Bound states of a network with four attractive vertices and one lead

The wires are AB, AC, AD, BD, FG, HJ of length 1; CE, EF, GH, HI of length 2. A half-infinite lead starts at E. A continuous ψ has the energy ∫ψ′² + Σαψ(vertex)², with α = −1 at C; α = −1/2 at B, F and J; α = 0 at I; α = 1 at A, D and E; α = 2 at H; α = 3 at G. Count the levels λ = −κ² below the continuum, and bound them.

Bounds on λ and κ are rounded outwards (lower ones down, upper ones up), and for the supersolution κ coth κℓ is rounded down and κ/sinh κℓ up. Percentages and factors come from the printed bounds, and are rounded up.

For given vertex values, named after the vertices, the least energy is approached with ψ linear on the wires and nearly constant on the leads:

4A² + 3B²/2 + C²/2 + 3D² + 2E² + F² + 9G²/2 + 4H² + I²/2 + J²/2 − 2AB − 2AC − 2AD − 2BD − CE − EF − 2FG − GH − HI − 2HJ
= (1/2)(I − H)² + (1/2)(J − 2H)² + (3/2)(H − G/3)² + (13/3)(G − 3F/13)² + (10/13)(F − 13E/20)² + (67/40)(E − 20C/67)² + (47/134)(C − 134A/47)² + (54/47)(A − 47B/54 − 47D/54)² + (17/27)(B − 101D/34)² − (233/68)D².

With one negative square, there is exactly one negative level.

Cutting every wire at its midpoint lowers all levels, and forcing ψ = 0 at a vertex's neighbours raises the lowest. Either way, each attractive vertex is left at the centre of a star, whose κ solves one equation.

vertex | cut star | pinned star
B | κ[2 tanh(κ/2)] = 1/2, κ ≤ 0.723 | unbound: Σ1/ℓ = 2 ≥ 1/2
C | κ[tanh(κ/2) + tanh(κ)] = 1, κ ≤ 0.888 | unbound: Σ1/ℓ = 3/2 ≥ 1
F | κ[tanh(κ/2) + tanh(κ)] = 1/2, κ ≤ 0.602 | unbound: Σ1/ℓ = 3/2 ≥ 1/2
J | κ[tanh(κ/2)] = 1/2, κ ≤ 1.044 | unbound: Σ1/ℓ = 1 ≥ 1/2

So λ₁ ≥ −1.09. No pinned star binds, though the network does.

For given vertex values, the least energy plus κ²∫ψ² is a quadratic form. Its matrix Q has the diagonal α + κ×(leads) + Σκ coth κℓ and the off-diagonals −κ/sinh κℓ. At κ = 0.24, (κ coth κℓ, κ/sinh κℓ) is (1.019, 0.991) for ℓ = 1; (0.537, 0.482) for ℓ = 2. Rounded down and applied to (44, 49, 100, 31, 24, 15, 4, 2, 2, 4), Q gives

A: 4.057×44 − 0.991×(49 + 100 + 31) = 0.128
B: 1.538×49 − 0.991×(44 + 31) = 1.037
C: 0.556×100 − 0.991×44 − 0.482×24 = 0.428
D: 3.038×31 − 0.991×(44 + 49) = 2.015
E: 2.314×24 − 0.482×(100 + 15) = 0.106
F: 1.056×15 − 0.482×24 − 0.991×4 = 0.308
G: 4.556×4 − 0.991×15 − 0.482×2 = 2.395
H: 4.093×2 − 0.482×(4 + 2) − 0.991×4 = 1.33
I: 0.537×2 − 0.482×2 = 0.11
J: 0.519×4 − 0.991×2 = 0.094

Such a positive vector with no negative row (a supersolution) makes Q positive semidefinite, so λ₁ ≥ −0.0576. In general Q has one negative pivot for each level below −κ². Take the pivots from A to J.

At κ = 0.22 they are 4.05, 1.29, 0.259, 0.731, 0.296, 0.256, 0.699, 3.74, 0.469, 0.218, and at 0.219 the negative one is G's −0.096, so −0.04840 ≤ λ₁ ≤ −0.04796.

Against that upper bound, κ² of the deepest cut star overstates the binding energy by at most a factor of 23, and the supersolution, with κ set just above the numerical ground state's, overstates it by at most 21%.

With R the inverse of the zero-energy form's matrix, changing one α by −1/Rᵥᵥ makes that form singular, and a level passes through zero.

vertex | α | Rᵥᵥ | the count becomes
A | 1 | −329/233 | 0 for α ≥ 562/329 ≈ 1.71
B | −1/2 | −230/233 | 0 for α ≥ 59/115 ≈ 0.513
C | −1 | −8.627 | 0 for α ≥ about −0.884
D | 1 | −68/233 | 0 for α ≥ 301/68 ≈ 4.43
E | 1 | −40/233 | 0 for α ≥ 273/40 ≈ 6.83
F | −1/2 | 286/233 | 2 for α < −188/143 ≈ −1.31
G | 3 | 69/233 | 2 for α < −26/69 ≈ −0.377
H | 2 | 163/233 | 2 for α < 93/163 ≈ 0.571
I | 0 | 629/233 | 2 for α < −233/629 ≈ −0.370
J | −1/2 | 1118/233 | 2 for α < −396/559 ≈ −0.708